Magnetization curves of an Ising model on the Shastry–Sutherland lattice, with J₁, J₂, J₄ and J₆

The infinite Shastry–Sutherland lattice has sites (1,−2), (−2,−1), (2,1), (−1,2), repeated with periods (6,0) and (0,6), with metric R² = x² + y². Each site has a spin σ = ±1, and H = Σ J σᵢσⱼ, counting each pair once, with couplings labelled by symmetry class.

class | R² | example | pairs per site
1 | 8 | (4,−1) to (2,1) | 1/2
2 | 10 | (2,1) to (−1,2) | 2
4 | 32 | (1,−2) to (5,2) | 1/2
6 | 36 | (−4,1) to (2,1) | 2

Bound the least energy per site E₀ at each magnetization M from 0 to 1, for (J₁, J₂, J₄, J₆) = (8, 2, 3, 2), (8, 5, 1, −1), (−3, 1, 1, 1) and (6, 5, 1, 1).

With spatial averages M = ⟨σ⟩ and C = ⟨σᵢσⱼ⟩, the energy per site is E = (1/2)J₁C₁ + 2J₂C₂ + (1/2)J₄C₄ + 2J₆C₆. An inequality that holds in every state of a small cluster can be averaged over all the cluster's symmetry images. That makes it a linear constraint on these moments in any configuration, periodic or not. Below, a, b, c, … are the values on a cluster's sites, in order, and brackets give the classes of their pairs. Coexisting domains of two structures attain the chord between their points (M, E). Kanamori's method proves a chord to be E₀ by writing E minus the chord as a sum of nonnegative terms.

For (8, 2, 3, 2), E = 4C₁ + 4C₂ + (3/2)C₄ + 4C₆. A search of periodic cells suggests these structures, with moments (M, C₁, C₂, C₄, C₆):
I: σ = −1 only where 3x + y ≡ 1, 11 mod 12 (8-site cell); (0, −1, 0, −1, −1); E = −19/2
II: σ = −1 only where x + y ≡ 1, 11 mod 12 (8-site cell); (1/2, 0, 0, 0, 0); E = 0
III: σ = +1 everywhere; (1, 1, 1, 1, 1); E = 27/2

On the pair a (−4,1), b (2,1) [in class 6], L₁ = ⟨(1−a)(1−b)⟩ = 1 − 2M + C₆ ≥ 0.
On (1,−2), (5,2) [in class 4], L₂ = ⟨(1−a)(1−b)⟩ = 1 − 2M + C₄ ≥ 0.
On (4,−1), (2,1) [in class 1], L₃ = ⟨(1−a)(1−b)⟩ = 1 − 2M + C₁ ≥ 0.
On the rhombus a (1,−2), b (4,−1), c (2,1), d (5,2) [bc in class 1; ab, ac, bd, cd in 2; ad in 4], ⟨(a+b+c+d−1)²⟩ = 5 − 8M + 2C₁ + 8C₂ + 2C₄ ≥ 1, as the sum is odd, so L₄ = 2 − 4M + C₁ + 4C₂ + C₄ ≥ 0.
Chord I–II is exact, as E − (19M − 19/2) = 4L₁ + (1/2)L₂ + 3L₃ + L₄ ≥ 0.
On (2,1), (−1,2) [in class 2], L₅ = ⟨(1−a)(1−b)⟩ = 1 − 2M + C₂ ≥ 0.
Chord II–III is exact, as E − (27M − 27/2) = 4L₁ + (3/2)L₂ + 4L₃ + 4L₅ ≥ 0.

So in a field, with energy E − hM, M = 0 for 0 < h < 19, M = 1/2 for 19 < h < 27 and M = 1 for h > 27. A linear program at fixed M also bounds E₀, starting from the range that the one-site moment leaves each term alone (Fréchet's inequalities). The table gives its bound at the M of I and II as larger clusters are admitted, and the worst gap there, relative to the 19/2 by which I beats a random arrangement with the same M, which has E = 0.

M | 0 | 1/2 | gap
each term alone (Fréchet) | −27/2 | 0 | 42%
plus L on ≤ 4 sites | −19/2 | 0 | 0

For (8, 5, 1, −1), E = 4C₁ + 10C₂ + (1/2)C₄ − 2C₆. The candidates are:
IV: σ = −1 only where x ≡ 0 mod 2 (4-site cell); (0, 1, −1, 1, 1); E = −15/2
V: σ = −1 only where y ≡ 1, 5 mod 9 (12-site cell); (1/3, −1/3, −1/3, 1, 1/3); E = −29/6
VI: σ = −1 only where x − y ≡ 1 mod 3 (4-site cell); (1/2, 0, 0, 0, 1); E = −2
III: M = 1, E = 25/2

On (2,1), (−1,2), (1,4) [bc in 1; ab, ac in 2], (a+b+c)² ≥ 1 gives L₆ = 1 + C₁ + 2C₂ ≥ 0.
On a (−2,−1), b (2,−5), c (2,1), d (−4,1) [da in 1; ab in 4; bc, cd in 6], one of a = b, b = c, c = d, d ≠ a must fail. Their failure rates obey (1 − C₄)/2 + 2(1 − C₆)/2 + (1 + C₁)/2 ≥ 1, or L₇ = 2 + C₁ − C₄ − 2C₆ ≥ 0.
Chord IV–V is exact, as E − (8M − 15/2) = 2L₄ + L₆ + L₇ + (1/2)(1 − C₄) ≥ 0.
Chord V–VI is exact, as E − (17M − 21/2) = (3/2)L₃ + (3/2)L₄ + 4L₅ + L₇ ≥ 0.
Chord VI–III is exact, as E − (29M − 33/2) = (1/2)L₂ + 4L₃ + 10L₅ + 2(1 − C₆) ≥ 0.
So M = 0 for 0 < h < 8, M = 1/3 for 8 < h < 17, M = 1/2 for 17 < h < 29 and M = 1 for h > 29. At M = 0 the linear program's bound, with Fréchet's inequalities always kept, drops from −15/2 to −17/2 without L₄ and −17/2 without L₆. No other single L matters there.

For (−3, 1, 1, 1), E = −(3/2)C₁ + 2C₂ + (1/2)C₄ + 2C₆. The candidates are:
VII: σ = −1 only where x − y ≡ 1 mod 4 (8-site cell); (0, 1, 0, 1, −1); E = −3
VIII: σ = −1 only at (5,−10), (7,−8), (−2,−7), (−4,−5), (−1,−4), (11,−4), (1,−2), (13,−2), (4,−1), (2,1), (−7,2), (11,2), (−5,4), (13,4), (−8,5), (10,5), (−10,7), (8,7), (−1,8), (5,8), (1,10), (7,10), (−2,11), (−4,13), with periods (24,6), (6,24) (60-site cell); (1/5, 1, −1/15, −1/15, −7/15); E = −13/5
IX: σ = −1 only at (−2,−7), (−4,−5), (−1,−4), (1,−2), (4,−1), (2,1), (−7,2), (−5,4), (10,5), (8,7), (5,8), (7,10), with periods (18,0), (0,18) (36-site cell); (1/3, 1, 1/9, −1/3, −1/3); E = −19/9
X: σ = −1 only at (−7,−4), (−5,−2), (4,−1), (2,1), (10,5), (8,7), (−1,8), (1,10), with periods (18,0), (0,18) (36-site cell); (5/9, 1, 1/9, 1/9, 1/9); E = −1
III: M = 1, E = 3

On a (−2,−1), b (−4,1), c (2,1), d (2,−5) [ab in 1; da in 4; bc, cd in 6], one of a = b, b ≠ c, c ≠ d, d ≠ a must fail. Their failure rates obey (1 − C₁)/2 + 2(1 + C₆)/2 + (1 + C₄)/2 ≥ 1, or L₈ = 2 − C₁ + C₄ + 2C₆ ≥ 0.
On a (1,−2), b (−2,−1), c (2,1), d (−1,2), e (1,4), add these lines, whose means follow the arrows:
  −(a + b + c + e) → −4M
  −2de → −2C₁
  ab + ac + bd + ce → 4C₂
  2ae → 2C₆
  bc − ad → 0, in a further class 3, with R² = 20
Over 2⁵ states the least sum is −4, so L₉ = 2 − 2M − C₁ + 2C₂ + C₆ ≥ 0.
Chord VII–VIII is exact, as E − (2M − 3) = (1/2)L₈ + L₉ ≥ 0.
On a (5,−4), b (1,−2), c (7,−2), d (−2,−1), e (4,−1), f (2,1), g (−1,2), k (5,2), l (1,4), m (−2,5), o (4,5), add:
  −(a + c) − 2e − 3(g + l) − 4(b + k) − 6(d + f + o) − 8m → −44M
  −2ac − 6(ef + gl) → −14C₁
  4(dg + lo) + 2(bd + bf + fg + fk + fl + gm + ko + lm) → 24C₂
  4fm + 2bk → 6C₄
  4(de + dm + eo + mo) + 2(ak + bc + bl + gk) → 24C₆
  2(bm + km) − 2(ad + co) → 0, in a further class 7, with R² = 58
  2do − (ag + cl) → 0, in a further class 9, with R² = 72
Over 2¹¹ states the least sum is −36, so L₁₀ = 18 − 22M − 7C₁ + 12C₂ + 3C₄ + 12C₆ ≥ 0.
Chord VIII–IX is exact, as E − ((11/3)M − 10/3) = (1/6)L₁₀ + (1/3)(1 − C₁) ≥ 0.
On a (1,−2), b (−2,−1), c (2,1), d (−1,2), e (5,2), f (1,4), g (−2,5), k (4,5), add:
  −3(d + f) − 4(a + b + e + g + k) − 6c → −32M
  −8df → −8C₁
  2(ab + ac + bd + cd + ce + cf + ek + fk) + dg + fg → 18C₂
  2(ae + cg) → 4C₄
  4(af + de) + 2(bg + gk) → 12C₆
  2(bc + ck) − 2(ad + ef) → 0, in class 3
Over 2⁸ states the least sum is −22, so L₁₁ = 11 − 16M − 4C₁ + 9C₂ + 2C₄ + 6C₆ ≥ 0.
Chord IX–X is exact, as E − (5M − 34/9) = (2/3)L₁ + (1/18)L₂ + (2/9)L₁₁ + (11/18)(1 − C₁) ≥ 0.
Chord X–III is exact, as E − (9M − 6) = 2L₁ + (1/2)L₂ + 2L₅ + (3/2)(1 − C₁) ≥ 0.
So M = 0 for 0 < h < 2, M = 1/5 for 2 < h < 11/3, M = 1/3 for 11/3 < h < 5, M = 5/9 for 5 < h < 9 and M = 1 for h > 9. At M = 0 the linear program's bound drops from −3 to −10/3 without L₈ and −10/3 without L₉. No other single L matters there.

For (6, 5, 1, 1), E = 3C₁ + 10C₂ + (1/2)C₄ + 2C₆. The candidates are:
I: M = 0, E = −11/2
XI: σ = −1 only at (10,−7), (−4,−5), (5,−4), (1,−2), (−2,−1), (10,−1), (2,1), (8,1), (−1,2), (−5,4), (4,5), (8,7), (−7,8), (−1,8), (1,10), (7,10), with periods (18,0), (0,18) (36-site cell); (1/9, −1/3, −1/3, 1/9, −1/3); E = −89/18
XII: σ = −1 only where 4x + 3y ≡ 1, 2, 4, 20, 22, 23, 26, 28 mod 30 (20-site cell); (1/5, −1/5, −2/5, 3/5, 0); E = −43/10
V: M = 1/3, E = −19/6
XIII: σ = −1 only where 4x + 3y ≡ 1, 2, 4, 5, 8, 28 mod 30 (20-site cell); (2/5, −1/5, −1/5, 3/5, 0); E = −23/10
XIV: σ = −1 only at (4,−13), (−1,−10), (7,−8), (−8,−7), (−4,−5), (5,−4), (−2,−1), (10,−1), (16,−1), (−16,1), (−10,1), (2,1), (−5,4), (13,4), (4,5), (8,7), (−7,8), (1,10), (−4,13), (5,14), with periods (18,18), (18,−18) (72-site cell); (4/9, −1/9, −1/9, 1/3, −1/18); E = −25/18
XV: σ = −1 only at (8,−11), (−1,−10), (−5,−8), (4,−7), (−7,−4), (7,−2), (−2,−1), (2,1), (−5,4), (4,5), (8,7), (−1,8), (10,11), (−4,13), (5,14), (1,16), with periods (18,0), (0,30) (60-site cell); (7/15, −1/15, −1/15, 1/5, −1/15); E = −9/10
II: M = 1/2, E = 0
III: M = 1, E = 31/2

On (1,−2), (2,1), (1,4) [ab, bc in 2; ac in 6], (a+b+c)² ≥ 1 gives L₁₂ = 1 + 2C₂ + C₆ ≥ 0.
On a (5,−4), b (1,−2), c (7,−2), d (4,−1), e (2,1), f (−1,2), g (5,2), k (1,4), add:
  −(a + b + c + d + e + f + g + k) → −8M
  ac + de + fk → 3C₁
  ad + bd + be + cd + dg + ef + eg + ek → 8C₂
  −bg → −C₄
  ag + bc + bk + fg → 4C₆
Over 2⁸ states the least sum is −6, so L₁₃ = 6 − 8M + 3C₁ + 8C₂ − C₄ + 4C₆ ≥ 0.
Chord I–XI is exact, as E − (5M − 11/2) = (3/4)L₄ + (3/2)L₆ + L₁₂ + (1/4)L₁₃ ≥ 0.
On a (−5,−2), b (1,−2), c (−2,−1), d (4,−1), e (−4,1), f (2,1), g (−1,2), k (5,2), l (1,4), m (−2,5), add:
  −(a + c + g + l) − 2(b + d + f + k) → −12M
  3df + ce + gl → 5C₁
  3(dk + fk) + 2(bd + bf + fg) + ac + ae + bc + cg + fl + gm + lm → 19C₂
  bk − ag → 0, in class 4
  2gk + ab + bl + cd → 5C₆
  cf − em → 0, in class 3
  dg − el → 0, in a further class 5, with R² = 34
  ck − am → 0, in class 7
Over 2¹⁰ states the least sum is −11, so L₁₄ = 11 − 12M + 5C₁ + 19C₂ + 5C₆ ≥ 0.
Chord XI–XII is exact, as E − ((29/4)M − 23/4) = (11/16)L₄ + (1/2)L₆ + (3/16)L₁₃ + (1/4)L₁₄ ≥ 0.
On a (1,−2), b (−2,−1), c (4,−1), d (2,1), e (−1,2), f (5,2), g (1,4), k (−2,5), add:
  −(a + b + c + d + e + f + g + k) → −8M
  cd + eg → 2C₁
  ab + ac + ad + be + cf + de + df + dg + ek + gk → 10C₂
  bk + ef → 2C₆
Over 2⁸ states the least sum is −6, so L₁₅ = 3 − 4M + C₁ + 5C₂ + C₆ ≥ 0.
Chord XII–V is exact, as E − ((17/2)M − 6) = (7/8)L₄ + (1/2)L₆ + (3/8)L₁₃ + (1/2)L₁₅ ≥ 0.
Chord V–XIII is exact, as E − (13M − 15/2) = (1/2)L₃ + L₄ + 2L₅ + (1/2)L₁₃ ≥ 0.
On a (2,−5), b (8,−5), c (−1,−4), d (1,−2), e (4,−1), f (2,1), g (8,1), k (−1,2), l (5,2), m (1,4), o (7,4), add:
  −2(b + e) − 3(a + c + d + g + l + o) − 4(k + m) − 6f → −36M
  2(ef + km) + cd + lo → 6C₁
  2(ac + df + fk + fl + fm + go) + ad + de + el + gl → 16C₂
  −2be → −2C₄
  2(ab + bg + ck + mo) + af + dm + fg + kl → 12C₆
  dk + lm − (ae + eg) → 0, in class 3
  cf + fo − (ce + eo) → 0, in class 5
Over 2¹¹ states the least sum is −20, so L₁₆ = 10 − 18M + 3C₁ + 8C₂ − C₄ + 6C₆ ≥ 0.
Chord XIII–XIV is not proved: E − ((41/2)M − 116/11) = (5/22)L₁ + (29/22)L₃ + (35/44)L₄ + (49/11)L₅ + (13/44)L₁₆ ≥ 0 falls 1/22 short.
Chord XIV–XV is not proved: E − (22M − 247/22) = (7/11)L₁ + (35/22)L₃ + (8/11)L₄ + (58/11)L₅ + (5/22)L₁₆ ≥ 0 falls 2/33 short, at moments (5/11, −1/11, −1/11, 3/11, −1/11) for which no structure was found.
Chord XV–II is exact, as E − (27M − 27/2) = 2L₁ + (5/2)L₃ + (1/2)L₄ + 8L₅ ≥ 0.
Chord II–III is exact, as E − (31M − 31/2) = 2L₁ + (1/2)L₂ + 3L₃ + 10L₅ ≥ 0.
So M = 0 for 0 < h < 5, M = 1/9 for 5 < h < 29/4, M = 1/5 for 29/4 < h < 17/2, M = 1/3 for 17/2 < h < 13, M = 1/2 for 27 < h < 31 and M = 1 for h > 31. This leaves out the structures next to an unproved chord. At M = 0 the linear program's bound drops from −11/2 to −351/58 without L₆ and −23/4 without L₁₂. No other single L matters there.

The searches whose results were kept took 2 s.